Ground-state bootstrap of a pair of double wells

On the whole of ℝ², with ħ = 1, H = ½(p_x² + p_y²) + V and
  V = −2(x² + y²) + (x⁴ + y⁴) + 0.25(x − y)⁴ + 0.5(x + y).
Bound the ground energy E₀ on both sides.

Bounds, including derived ones, are rounded outwards (lower ones down, upper ones up). Widths and growth factors come from the printed numbers, and keep two significant digits.

Expanded, V = 1.25x⁴ − x³y + 1.5x²y² − xy³ + 1.25y⁴ − 2x² − 2y² + 0.5x + 0.5y. The ground state is invariant under (x, y) → (y, x). The partial derivatives of V are
  V_x = 5x³ − 3x²y + 3xy² − y³ − 4x + 0.5
  V_y = −x³ + 3x²y − 3xy² + 5y³ − 4y + 0.5
Stationarity, ⟨[H, O]⟩ = 0, gives
  O = xp_x: ⟨p_x²⟩ = 5⟨x⁴⟩ − 3⟨x³y⟩ + 3⟨x²y²⟩ − ⟨xy³⟩ − 4⟨x²⟩ + 0.5⟨x⟩
  O = p_x: 5⟨x³⟩ − 3⟨x²y⟩ + 3⟨xy²⟩ − ⟨y³⟩ − 4⟨x⟩ + 0.5 = 0
So E₀ = ⟨ε⟩, with ε = 3.75x⁴ − 3x³y + 4.5x²y² − 3xy³ + 3.75y⁴ − 4x² − 4y² + 0.75x + 0.75y.

Every state has ⟨O†O⟩ ≥ 0, and the ground state also has ⟨O†[H, O]⟩ ≥ 0, as O cannot lower its energy. For O = ∂_x + W, with a polynomial W, these are ⟨P⟩ ≥ 0 and ⟨N⟩ ≥ 0, where
  P = xV_x + W² − W_x, N = ½V_xx − 2WV_x + 0.5|∇W|², and likewise in the other variables.

From below:
  O = ∂_x + 0.9 + x − 0.8y − 0.7x² + 0.3xy − 0.6y²: P₁ = 5.49x⁴ − 3.42x³y + 3.93x²y² − 1.36xy³ + 0.36y⁴ − 1.4x³ + 1.72x²y − 1.68xy² + 0.96y³ − 4.26x² − 1.06xy − 0.44y² + 3.7x − 1.74y − 0.19
  O = ∂_y + 0.9 − 0.8x + y − 0.6x² + 0.3xy − 0.7y²: P₂ = 0.36x⁴ − 1.36x³y + 3.93x²y² − 3.42xy³ + 5.49y⁴ + 0.96x³ − 1.68x²y + 1.72xy² − 1.4y³ − 0.44x² − 1.06xy − 4.26y² − 1.74x + 3.7y − 0.19
  ε − 0.5P₁ − 0.5P₂ = 0.825x⁴ − 0.61x³y + 0.57x²y² − 0.61xy³ + 0.825y⁴ + 0.22x³ − 0.02x²y − 0.02xy² + 0.22y³ − 1.65x² + 1.06xy − 1.65y² − 0.23x − 0.23y + 0.19
This equals −1.24 + vᵀGv, where the positive pivots of G's Gaussian elimination show that it is a sum of squares:
  v = (y², xy, x², y, x, 1), G = [0.825, −0.305, 0.18, 0.11, 0.031, −0.84; −0.305, 0.21, −0.305, −0.041, −0.041, 0.52; 0.18, −0.305, 0.825, 0.031, 0.11, −0.84; 0.11, −0.041, 0.031, 0.03, 0.01, −0.115; 0.031, −0.041, 0.11, 0.01, 0.03, −0.115; −0.84, 0.52, −0.84, −0.115, −0.115, 1.43], pivots ≈ 0.83, 0.097, 0.20, 0.015, 0.014, 0.021
Hence E₀ ≥ −1.24.

From above:
  O = ∂_x + 2.6x − 0.1y: N₃ = −26x⁴ + 16.6x³y − 16.2x²y² + 5.8xy³ − 0.2y⁴ + 28.3x² − 3.8xy + 1.5y² − 2.6x + 0.1y + 1.385
  O = ∂_y − 0.1x + 2.6y: N₄ = −0.2x⁴ + 5.8x³y − 16.2x²y² + 16.6xy³ − 26y⁴ + 1.5x² − 3.8xy + 28.3y² + 0.1x − 2.6y + 1.385
  −ε − 0.16N₃ − 0.16N₄ + 0.08V_x + 0.08V_y = 0.442x⁴ − 0.584x³y + 0.684x²y² − 0.584xy³ + 0.442y⁴ + 0.32x³ + 0.32y³ − 0.768x² + 1.216xy − 0.768y² − 0.67x − 0.67y − 0.3632
This equals −1.2 + vᵀGv:
  v = (y², xy, x², y, x, 1), G = [0.442, −0.292, 0.17, 0.16, 0.22, −0.48; −0.292, 0.344, −0.292, −0.22, −0.22, 0.48; 0.17, −0.292, 0.442, 0.22, 0.16, −0.48; 0.16, −0.22, 0.22, 0.192, 0.128, −0.335; 0.22, −0.22, 0.16, 0.128, 0.192, −0.335; −0.48, 0.48, −0.48, −0.335, −0.335, 0.8368], pivots ≈ 0.44, 0.15, 0.16, 0.045, 0.044, 0.046
Hence E₀ ≤ 1.2.

Give weight 1 to x and y and weight 2 to each momentum. Both conditions, for all O up to a total weight, and stationarity, for products of two such O, form a semidefinite program in the moments. Its least and greatest ⟨H⟩ bound E₀, and its duals are checked exactly. The width between the bounds is relative to the zero-point energy, E₀ − min V ≈ 2.68.

constraints | free moments | lower | upper | width | seconds
⟨V⟩ with position moments only | 8 | −3.0296 | none | — | 0.02
weight 2, without ⟨O†[H, O]⟩ ≥ 0 | 7 | −1.10 | none | — | 0.02
weight 2 (8 operators) | 10 | −1.10 | 0.85 | 0.73 | 0.04
weight 3 (16 operators) | 20 | −0.388 | −0.02 | 0.14 | 0.06
weight 4 (30 operators) | 30 | −0.35434 | −0.326 | 0.011 | 0.2
weight 5 (50 operators) | 48 | −0.3537759 | −0.353682 | 3.5×10⁻⁵ | 0.7
weight 6 (80 operators) | 65 | −0.35377163 | −0.35377138 | 9.3×10⁻⁸ | 2

Trial states give E₀ ≤ −0.317 (Hartree product) and E₀ ≤ −0.35377154 (44 oscillator states a variable). The bootstrap's upper bound passes the first at weight 4.

With constraints left out at weight 5, each bound's distance from the opposite end of the best interval, [−0.35377163, −0.35377154], grows by the factor in brackets:

restriction | lower | upper
momenta appear in no product | −0.3636 (×2300) | 0.59 (×11000)
no product of two momenta | −0.35390 (×29) | −0.3483 (×61)
no O above weight 2 mixes variables | −0.3598 (×1400) | −0.280 (×820)
⟨O†[H, O]⟩ ≥ 0 only to weight 4, stationarity kept | −0.35434 (×130) | −0.326 (×310)
⟨O†O⟩ only to weight 4 | −0.353867 (×22) | −0.3501 (×41)

The same constraints bound other means. The further columns are uncertified.

mean of | certified at weight 5 | a loose optimum at weight 2, without ⟨O†[H, O]⟩ ≥ 0 | Hartree product state
x | [−0.69034, −0.69018] | −0.072 | −0.73
x² | [0.74888, 0.74898] | 0.91 | 0.77
xy | [0.53358, 0.53369] | 0.63 | 0.54
x⁴ | [1.04405, 1.04423] | 0.88 | 1.07
p_x² | [1.10776, 1.10800] | 0.52 | 1.18

The covariance of x and y is in [0.05701, 0.05735], so they are correlated. O = x − y + 0.32x² − 0.32y² + 0.07x²y − 0.07xy² has zero mean, ⟨O[H, O]⟩ ≤ 0.4217 and ⟨O²⟩ ≥ 0.1995, so E₁ − E₀ ≤ 2.114 (diagonalization gives 1.208). The harmonic approximation min V + ½Σω, with min V ≈ −3.030 and ω ≈ 3.07, 3.07, gives 0.04, which is provably too high.